The one-dimensional soft-Coulomb model of [Li–H–H]²⁺

Three electrons on a continuous line repel by w(r) = 1/√(r² + 1), in atomic units. Fixed nuclei of charges 3, 1 and 1 at x = −2.5, 0 and 2.5 attract each with v(x) = −3/√((x + 2.5)² + 1) − 1/√(x² + 1) − 1/√((x − 2.5)² + 1). E is the lowest quartet, and E′ the second quartet. Nuclear repulsion is not included.

Bounds, including those on v and orbital energies, are rounded outwards (lower ones down, upper ones up). Gaps come from the printed numbers.

Cutting the line at ±13 with Neumann conditions can only lower E, and v ≥ −0.426 outside. With one, two or three electrons out there, their repulsion dropped and the rest bounded as below, the energy is at least −4.737 − 0.426 = −5.163, −2.953 − 2 × 0.426 = −3.805 or −3 × 0.426 = −1.278. So a lower bound for |x| < 13 holds on the whole line, up to −5.163.

At the nuclei, v(−2.5) = −3 − 1/√7.25 − 1/√26 = −3.568, v(0) = −3/√7.25 − 1 − 1/√7.25 = −2.486 and v(2.5) = −3/√26 − 1/√7.25 − 1 = −1.960. Inside the cuts, orbitals 1 to 5 have energies of at least −2.953, −2.210, −1.791, −1.474, −1.123. Dropping w gives E ≥ −2.953 − 2.210 − 1.791 = −6.954.

A preliminary trial state gives E ≤ −5.83. Bazley's inequality w ≥ P[P(w + c)⁻¹P]⁻¹P − c holds for any projection P and shift c > 0. If P keeps the orbital products with energy under the cutoff −5.83 + 3c, all others stay at or above −5.83, and a finite matrix gives the bound. Projected singly, the pairs in the orbitals (1,2,3), even or odd under exchange, would trade means for harmonic means:
pair | number | ⟨w⟩ | 1/⟨1/(w + 0.02)⟩ − 0.02
(1,2) odd | 1 | 0.534 − 0.076 ≈ 0.458 | 0.405
(1,3) odd | 1 | 0.427 − 0.039 ≈ 0.388 | 0.318
(2,3) odd | 1 | 0.470 − 0.106 ≈ 0.364 | 0.298
First order is about −6.954 + 0.458 + 0.388 + 0.364 ≈ −5.744. The cutoff −5.77 keeps seven quartets and gives −5.864. The best trial state's main configurations in the first eight orbitals have these uncertified weights.
orbitals | energy | in that matrix's lowest state | in the best trial state
(1,2,3) | −2.953 − 2.210 − 1.791 = −6.954 | 0.8684 | 0.8409
(1,2,4) | −2.953 − 2.210 − 1.474 = −6.637 | 0.0859 | 0.0976
(1,2,5) | −2.953 − 2.210 − 1.123 = −6.286 | 0.0281 | 0.0343
(1,3,4) | −2.953 − 1.791 − 1.474 = −6.218 | 0.0161 | 0.0195
(2,3,4) | −2.210 − 1.791 − 1.474 = −5.475 | left out | 0.0040
(1,3,5) | −2.953 − 1.791 − 1.123 = −5.867 | 0.0015 | 0.0021
(3,4,5) | −1.791 − 1.474 − 1.123 = −4.388 | left out | 0.0003
all others | – | under 0.0005 | 0.0013

Rayleigh–Ritz with walls at ±13 gives upper bounds, and gaps are relative to w's effect, 1.12.
c | cutoff | Neumann states | lower | upper | gap | time
0.02 | −5.77 | 7 | −5.864 | −5.825 | 3.5% | 40 ms
0.2 | −5.23 | 18 | −5.848 | −5.831 | 1.5% | 50 ms
0.5 | −4.33 | 55 | −5.8380 | −5.8333 | 0.42% | 60 ms
1 | −2.83 | 216 | −5.8355 | −5.8343 | 0.11% | 0.096 s
2 | 0.17 | 1076 | −5.83480 | −5.83464 | 0.014% | 0.70 s
So −5.83480 ≤ E ≤ −5.83464. The trial state has ⟨Σw⟩ ≈ 1.04 and largest natural occupations 1.000, 0.997, 0.997, 0.003, with 1.44, 0.81 and 0.75 electrons nearest to x = −2.5, 0 and 2.5.

The same method encloses the other state.
state | bound without w (inside the cuts) | main orbitals and weight | lower | upper | minus E
second quartet | −6.637 | (1,2,4), 75% | −5.52105 | −5.52090 | [0.31359, 0.31390]

Moving the three nuclei gives:
spacings | nuclear repulsion | that plus E | E′ − E
1.5, 1.5 | 4w(1.5) + 3w(3) = 3.1675 | [−3.26647, −3.26582] | [0.39370, 0.39480]
2, 2 | 4w(2) + 3w(4) = 2.5165 | [−3.60639, −3.60590] | [0.36951, 0.37038]
2.5, 2.5 | 4w(2.5) + 3w(5) = 2.073911 | [−3.76089, −3.76072] | [0.31359, 0.31390]
3, 3 | 4w(3) + 3w(6) = 1.7581 | [−3.82104, −3.82013] | [0.24458, 0.24647]
4, 4 | 4w(4) + 3w(8) = 1.3422 | [−3.82490, −3.82414] | [0.12403, 0.12568]
The total falls at each step outwards.